Adding strictly correlated electrons to 9 sites of a square lattice

A finite lattice model has any number of electrons, at most one per site. The sites are A (0,0), B (0,1), C (1,1), D (7,0), E (5,1), F (6,1), G (7,1), H (6,2), J (6,3):

  A             D
  B C       E F G
              H
              J

The gate-screened pair energy 120(1/r − 1/√(r² + 4)) is rounded to w = 66, 36, 18, 14, 6, 3, 2, 2, 1, 1, 1, 1, 1, 1, 1 at squared distances r² = 1, 2, 4, 5, 10, 16, 25, 26, 29, 36, 37, 40, 45, 49, 50. For 0 ≤ x ≤ 0.9 the mean occupations are ρ = A 0.6, B 0.5, C 0.5, D x, E 0.9, F 0.6, G x, H 0.6, J 0.1 + x. A plan is a mixture of configurations (lists of occupied sites) with these means, and V(x) is the least mean repulsion of any plan.

The pair energies are
   B  C D  E  F  G  H  J
A 66 36 1  2  1  1  1  1
B    66 1  2  1  1  1  1
C       1  3  2  1  2  1
D         14 36 66 14  6
E            66 18 36 14
F               66 66 18
G                  36 14
H                     66

Lower bounds. For a potential u on the sites, let c be the least of repulsion minus summed u over the 512 configurations. Averaging over a plan gives V(x) ≥ c + Σ u_i ρ_i(x), a line of slope u_D + u_G + u_J. Each u below is optimal at the stated x, and a configuration that attains c is in brackets.
1. At x = 0, u = (69, 69, 41, 29, 105, 133, 55, 103, 33) has c = 138 − 376 = −238 (ABEF) and Σuρ = 335.8 + 117x, so V ≥ 97.8 + 117x.
2. At x = 0.9, u = (72, 72, 44, 124, 134, 236, 184, 202, 110) has c = 396 − 932 = −536 (ABDEFGJ) and Σuρ = 495.6 + 418x, so V ≥ −40.4 + 418x.
3. Lines 1 and 2 cross at x ≈ 0.46, where u = (71, 71, 43, 66, 124, 186, 108, 174, 96) has c = 308 − 692 = −384 (ABDEFH) and Σuρ = 436.8 + 270x, so V ≥ 52.8 + 270x.
4. Lines 1 and 3 cross at x ≈ 0.29, where u = (70, 70, 42, 57, 111, 161, 83, 109, 39) has c = 190 − 469 = −279 (ABDEF) and Σuρ = 363.8 + 179x, so V ≥ 84.8 + 179x.
5. Lines 2 and 3 cross at x ≈ 0.63, where u = (71, 71, 43, 101, 129, 191, 143, 179, 101) has c = 308 − 742 = −434 (ABDEFH) and Σuρ = 447.8 + 345x, so V ≥ 13.8 + 345x.
6. Lines 1 and 4 cross at x ≈ 0.21, where u = (70, 70, 42, 52, 106, 156, 78, 104, 34) has c = 190 − 454 = −264 (ABDEF) and Σuρ = 352.8 + 164x, so V ≥ 88.8 + 164x.
7. Lines 3 and 4 cross at x ≈ 0.35, where u = (70, 70, 42, 57, 111, 165, 87, 161, 91) has c = 188 − 523 = −335 (ABDFH) and Σuρ = 402.6 + 235x, so V ≥ 67.6 + 235x.
8. Lines 3 and 5 cross at x = 0.52, where u = (71, 71, 43, 96, 124, 186, 138, 174, 96) has c = 308 − 722 = −414 (ABDEFH) and Σuρ = 436.8 + 330x, so V ≥ 22.8 + 330x.
9. Lines 2 and 5 cross at x ≈ 0.74, where u = (72, 72, 44, 124, 130, 214, 166, 180, 102) has c = 396 − 880 = −484 (ABDEFGJ) and Σuρ = 464.8 + 392x, so V ≥ −19.2 + 392x.
10. Lines 1 and 6 cross at x ≈ 0.19, where u = (70, 70, 42, 30, 106, 134, 56, 104, 34) has c = 138 − 380 = −242 (ABDEH) and Σuρ = 339.6 + 120x, so V ≥ 97.6 + 120x.
11. Lines 4 and 7 cross at x ≈ 0.31, where u = (70, 70, 42, 57, 111, 161, 83, 157, 87) has c = 138 − 465 = −327 (ABDEH) and Σuρ = 397.4 + 227x, so V ≥ 70.4 + 227x.
12. Lines 3 and 7 cross at x ≈ 0.42, where u = (71, 71, 43, 58, 116, 178, 100, 166, 96) has c = 230 − 590 = −360 (ABDEFJ) and Σuρ = 420 + 254x, so V ≥ 60 + 254x.
13. Lines 5 and 9 cross at x ≈ 0.70, where u = (71, 71, 43, 123, 129, 213, 165, 179, 101) has c = 308 − 786 = −478 (ABDEFH) and Σuρ = 461 + 389x, so V ≥ −17 + 389x.
14. Lines 2 and 9 cross at x ≈ 0.82, where u = (72, 72, 44, 124, 134, 232, 180, 198, 106) has c = 396 − 920 = −524 (ABDEFGJ) and Σuρ = 490.4 + 410x, so V ≥ −33.6 + 410x.

Upper bounds. At both ends, and wherever the highest line changes, a plan attains it:
x = 0: 0.3 ACEH + 0.2 BEF + 0.1 ABEH + 0.1 ACEF + 0.1 ACFH + 0.1 BEFH + 0.1 BEFJ costs 0.3·80 + 0.2·69 + 0.1·108 + 0.1·110 + 0.1·108 + 0.1·172 + 0.1·102 = 97.8.
Lines 1 and 10, x = 0.2/3 = 1/15: 7/30 ACEF + 1/6 ACEH + 1/6 BEFJ + 0.1 ABEH + 0.1 ACFH + 0.1 BEFH + 1/15 BDEH + 1/15 BEGH costs (7/30)·110 + (1/6)·80 + (1/6)·102 + 0.1·108 + 0.1·108 + 0.1·172 + (1/15)·68 + (1/15)·94 = 105.6.
Lines 10 and 6, x = 8.8/44 = 0.2: 0.2 ACEGH + 0.2 BDEH + 0.2 BEFJ + 0.1 ABEFH + 0.1 ACEF + 0.1 ACEFJ + 0.1 ACFH costs 0.2·136 + 0.2·68 + 0.2·102 + 0.1·242 + 0.1·110 + 0.1·144 + 0.1·108 = 121.6.
Lines 6 and 4, x = 4/15: 4/15 ACEGH + 7/30 ACEFJ + 2/15 BDEH + 2/15 BEFJ + 0.1 ABDFH + 0.1 BEFH + 1/30 BDEF costs (4/15)·136 + (7/30)·144 + (2/15)·68 + (2/15)·102 + 0.1·188 + 0.1·172 + (1/30)·120 = 1988/15.
Lines 4 and 11, x = 14.4/48 = 0.3: 0.3 ACEGH + 0.2 ACEFJ + 0.1 ABDFH + 0.1 BDEFJ + 0.1 BDEH + 0.1 BEFH + 0.1 BEFJ costs 0.3·136 + 0.2·144 + 0.1·188 + 0.1·159 + 0.1·68 + 0.1·172 + 0.1·102 = 138.5.
Lines 11 and 7, x = 2.8/8 = 0.35: 0.35 ACEGH + 0.2 BDEFJ + 0.15 ACEFJ + 0.1 ABDFH + 0.1 BEFH + 0.05 BDEHJ + 0.05 BEFJ costs 0.35·136 + 0.2·159 + 0.15·144 + 0.1·188 + 0.1·172 + 0.05·155 + 0.05·102 = 149.85.
Lines 7 and 12, x = 7.6/19 = 0.4: 0.4 ACEGH + 0.4 BDEFJ + 0.1 ABEFH + 0.1 ACFHJ costs 0.4·136 + 0.4·159 + 0.1·242 + 0.1·194 = 161.6.
Lines 12 and 3, x = 7.2/16 = 0.45: 0.35 ACEGH + 0.3 BDEFJ + 0.1 ABEFH + 0.1 ACDFHJ + 0.05 ACDEFJ + 0.05 BEFGJ + 0.05 BEGHJ costs 0.35·136 + 0.3·159 + 0.1·242 + 0.1·252 + 0.05·202 + 0.05·201 + 0.05·189 = 174.3.
Lines 3 and 8, x = 30/60 = 0.5: 0.3 ACEGH + 0.2 BDEFJ + 0.1 ABEFGJ + 0.1 ACDEFJ + 0.1 ACDFHJ + 0.1 BDEFH + 0.1 BEGHJ costs 0.3·136 + 0.2·159 + 0.1·272 + 0.1·202 + 0.1·252 + 0.1·237 + 0.1·189 = 187.8.
Lines 8 and 5, x = 9/15 = 0.6: 0.2 ACDEFJ + 0.2 ACEGHJ + 0.2 BDEGH + 0.1 ABEFGJ + 0.1 ACDFHJ + 0.1 BDEFH + 0.1 BEFGJ costs 0.2·202 + 0.2·232 + 0.2·189 + 0.1·272 + 0.1·252 + 0.1·237 + 0.1·201 = 220.8.
Lines 5 and 13, x = 30.8/44 = 0.7: 0.3 BDEGHJ + 0.2 ACEFGJ + 0.1 ABEFGJ + 0.1 ACDEFJ + 0.1 ACDEGH + 0.1 ACDFHJ + 0.1 BDEFH costs 0.3·290 + 0.2·244 + 0.1·272 + 0.1·202 + 0.1·232 + 0.1·252 + 0.1·237 = 255.3.
Lines 13 and 9, x = 2.2/3 = 11/15: 1/3 BDEGHJ + 4/15 ACEFGJ + 0.1 ABDEFH + 0.1 ACDFHJ + 1/15 ACDEFJ + 1/15 ACDEGH + 1/15 BDEFGJ costs (1/3)·290 + (4/15)·244 + 0.1·308 + 0.1·252 + (1/15)·202 + (1/15)·232 + (1/15)·324 = 4024/15.
Lines 9 and 14, x = 14.4/18 = 0.8: 0.4 BDEGHJ + 0.2 ACDEFGJ + 0.2 ACEFGJ + 0.1 ABDEFH + 0.1 ACDFHJ costs 0.4·290 + 0.2·368 + 0.2·244 + 0.1·308 + 0.1·252 = 294.4.
Lines 14 and 2, x = 6.8/8 = 0.85: 0.4 BDEGHJ + 0.3 ACDEFGJ + 0.1 ACDFHJ + 0.1 ACEFGJ + 0.05 ABDEFHJ + 0.05 ABEFGH costs 0.4·290 + 0.3·368 + 0.1·252 + 0.1·244 + 0.05·414 + 0.05·364 = 314.9.
x = 0.9: 0.4 ACDEFGJ + 0.4 BDEGHJ + 0.1 ABDEFHJ + 0.1 ACFGHJ costs 0.4·368 + 0.4·290 + 0.1·414 + 0.1·312 = 335.8.
Mixing neighbouring plans attains it in between, so V is exact throughout. Its greatest sag below its end-to-end chord is 42.5, and relative to that the largest gap was 59% with 2 lines, 19% with 3 or 4, 5.9% with 5 or 6, 4.5% with 7 or 8, 1.0% with 9 to 11 and 0.65% with 12 or 13.

At a kink two potentials are optimal, so their difference stops a combination of counts n from fluctuating:
x | slope | in every optimal plan
1/15 | 117 → 120 | n(ABCDEFGHJ) = 4
0.2 | 120 → 164 | n(DFG) = 1
4/15 | 164 → 179 | n(DEFGHJ) = 3
0.3 | 179 → 227 | n(HJ) = 1
0.35 | 227 → 235 | n(FGHJ) = 2
0.4 | 235 → 254 | 13n(FG) + 5n(EHJ) + n(ABCD) = 25, and also n(FG) = 1
0.45 | 254 → 270 | n(DEFGH) = 3
0.5 | 270 → 330 | n(DG) = 1
0.6 | 330 → 345 | n(DEFGHJ) = 4
0.7 | 345 → 389 | n(DFG) = 2
11/15 | 389 → 392 | n(ABCDEFGHJ) = 6
0.8 | 392 → 410 | 9n(FH) + 7n(G) + 2n(EJ) = 20, and also n(FGH) = 2
0.85 | 410 → 418 | n(FGHJ) = 3
For any bias b between 270 and 330, V(x) − bx is least at x = 0.5. Of the slope's overall rise of 301, the kinks where the total number is sharp carry 3 at x = 1/15 (four electrons), 19 at x = 0.4 (five electrons) and 3 at x = 11/15 (six electrons).